Bound states of a waveguide link with two leads

· · · · · A · ·
· · · B C D E ·
· · · F G H I J
· · · · K · · ·
· L M N O → · ·
· P Q R · · · ·
← S · · · · · ·

A to S are unit squares. Each arrow continues its row or column to infinity. With hard walls, bound the eigenvalues λₙ of −∇² below the continuum.

Bounds are rounded outwards (lower ones down, upper ones up). Gaps and binding energies come from the printed numbers.

The leads are 1 wide, so the continuum's edge is π² = 9.869604. Cutting off the leads and separating these pieces, with Neumann conditions on all sides that aren't entirely wall, can only lower any level that lies below the edge:

piece | size | hard on | levels/π²
A | 1×1 | left, right, top | too high: 1 + (1/2)² = 5/4
BCFG | 2×2 | left, top | (1/4)² + (1/4)² = 1/8; (1/4)² + (3/4)² = 5/8; (3/4)² + (1/4)² = 5/8; too high: (3/4)² + (3/4)² = 9/8
DH | 1×2 | bottom | 0 + (1/4)² = 1/16; 0 + (3/4)² = 9/16; too high: 1 + (1/4)² = 17/16
EI | 1×2 | bottom, top | 0 + (1/2)² = 1/4; too high: 0 + 1 = 1
J | 1×1 | right, bottom, top | too high: (1/2)² + 1 = 5/4
K | 1×1 | left, right | too high: 1 + 0 = 1
LPS | 1×3 | bottom, top | 0 + (1/3)² = 1/9; 0 + (2/3)² = 4/9; too high: 0 + 1 = 1
MNQR | 2×2 | bottom, top | 0 + (1/2)² = 1/4; (1/2)² + (1/2)² = 1/2; too high: 0 + 1 = 1
O | 1×1 | bottom | 0 + (1/2)² = 1/4; too high: 1 + (1/2)² = 5/4

With eleven values below 1, at most eleven levels lie there. Hard walls around BCDEFGHI (4×2, with 5/16, 1/2 and 13/16) and LMNPQR (3×2, with 13/36 and 25/36) prove at least five.

Cut each lead off. A hard wall at the cut raises the levels. A Robin wall with the coefficient κ = √(t − ε), where t is that lead's threshold, can only lower any level that lies below the energy ε. With ε at the edge, finite elements (Lehmann–Goerisch from below, Ritz from above) bracket the count:

lead kept, in widths | Robin levels ≥ | hard levels ≤ | count | time
0 | 2.711, 3.405, 4.572, 6.032, 7.188, 7.504, 8.338, 8.476, 10.43 | 2.713, 3.420, 4.574, 6.256, 7.505, 8.329, 9.326, 10.15 | 7 to 8 | 0.5 s
1/2 | 2.711, 3.413, 4.572, 6.164, 7.503, 7.797, 8.476, 8.903, 10.43 | 2.713, 3.415, 4.573, 6.190, 7.505, 8.107, 8.613, 9.532, 10.45 | 8 | 0.6 s
3/2 | 2.711, 3.413, 4.572, 6.176, 7.503, 7.939, 8.511, 9.091, 10.41 | 2.713, 3.415, 4.573, 6.178, 7.504, 7.960, 8.524, 9.194, 10.44 | 8 | 0.7 s

Putting ε at each level gives the lower bounds below, and trial tails that decay at the rate κ give the upper ones. Binding is the edge minus the upper bound.

n | κ | lower | upper | binding/edge | gap/binding
1 | 2.675 | 2.71195 | 2.71198 | 72.5% | 0.00042%
2 | 2.54 | 3.41400 | 3.41402 | 65.4% | 0.00031%
3 | 2.301 | 4.57288 | 4.57292 | 53.7% | 0.00076%
4 | 1.921 | 6.17733 | 6.17741 | 37.4% | 0.0022%
5 | 1.537 | 7.50387 | 7.50391 | 24.0% | 0.0017%
6 | 1.385 | 7.94931 | 7.94945 | 19.5% | 0.0073%
7 | 1.162 | 8.51696 | 8.51712 | 13.7% | 0.012%
8 | 0.8555 | 9.13725 | 9.13750 | 7.42% | 0.034%

So exactly eight levels lie below the edge. The maps give the trial probabilities in percent (uncertified), with the sign of ψ, or ± where both signs matter.

n = 1, with under 1% in the leads (rounding makes the sum 102%):
 ·  ·  ·  ·  1  ·  ·
 ·  ·  4 18 23  5  ·
 ·  ·  4 22 19  5 <1
 ·  ·  ·  1  ·  ·  ·
<1 <1 <1 <1  ·  ·  ·
<1 <1 <1  ·  ·  ·  ·
<1  ·  ·  ·  ·  ·  ·

n = 2, with under 1% in the leads (rounding makes the sum 99%):
  ·   ·   ·   ·  <1   ·   ·
  ·   ·  <1  <1  <1  <1   ·
  ·   ·  <1  <1  <1  <1  <1
  ·   ·   ·  <1   ·   ·   ·
 +9 +28 +11  <1   ·   ·   ·
+12 +29 +10   ·   ·   ·   ·
 <1   ·   ·   ·   ·   ·   ·

n = 3, with under 1% in the leads:
  ·   ·   ·   ·  <1   ·   ·
  ·   · +10 +11 −14 −13   ·
  ·   · +11 +17  −9 −14  <1
  ·   ·   ·  +1   ·   ·   ·
 <1  <1  <1  <1   ·   ·   ·
 <1  <1  <1   ·   ·   ·   ·
 <1   ·   ·   ·   ·   ·   ·

n = 4, with under 1% in the leads:
  ·   ·   ·   ·  <1   ·   ·
  ·   ·  <1  <1  <1  <1   ·
  ·   ·  <1  <1  <1  <1  <1
  ·   ·   ·  +1   ·   ·   ·
−13  ±7 +26  +6   ·   ·   ·
−22  ±8 +15   ·   ·   ·   ·
 −2   ·   ·   ·   ·   ·   ·

n = 5, with under 1% in the leads:
  ·   ·   ·   ·  −1   ·   ·
  ·   · +12  ±8 −14 +11   ·
  ·   · +12  ±6  ±7 +26  +3
  ·   ·   ·  <1   ·   ·   ·
 <1  <1  <1  <1   ·   ·   ·
 <1  <1  <1   ·   ·   ·   ·
 <1   ·   ·   ·   ·   ·   ·

n = 6, with 8% in the leads:
  ·   ·   ·   ·  −1   ·   ·
  ·   ·  −2  −3  −3  <1   ·
  ·   ·  <1  +6  +2  +1  <1
  ·   ·   · +17   ·   ·   ·
 +1  −2  ±4 +40   ·   ·   ·
 +4  ±2  −2   ·   ·   ·   ·
 +2   ·   ·   ·   ·   ·   ·

n = 7, with 3% in the leads:
  ·   ·   ·   ·  −5   ·   ·
  ·   ·  −8  −7 −17  −2   ·
  ·   ·  ±2 +20 +12  +3  <1
  ·   ·   ·  ±3   ·   ·   ·
 <1  +1  −2 −11   ·   ·   ·
 −2  +1  <1   ·   ·   ·   ·
 −1   ·   ·   ·   ·   ·   ·

n = 8, with 22% in the leads:
  ·   ·   ·   ·  <1   ·   ·
  ·   ·  <1  <1  <1  <1   ·
  ·   ·  <1  <1  <1  <1  <1
  ·   ·   ·  −1   ·   ·   ·
 −8  −9  +1  −2   ·   ·   ·
+14  ±2  +4   ·   ·   ·   ·
+37   ·   ·   ·   ·   ·   ·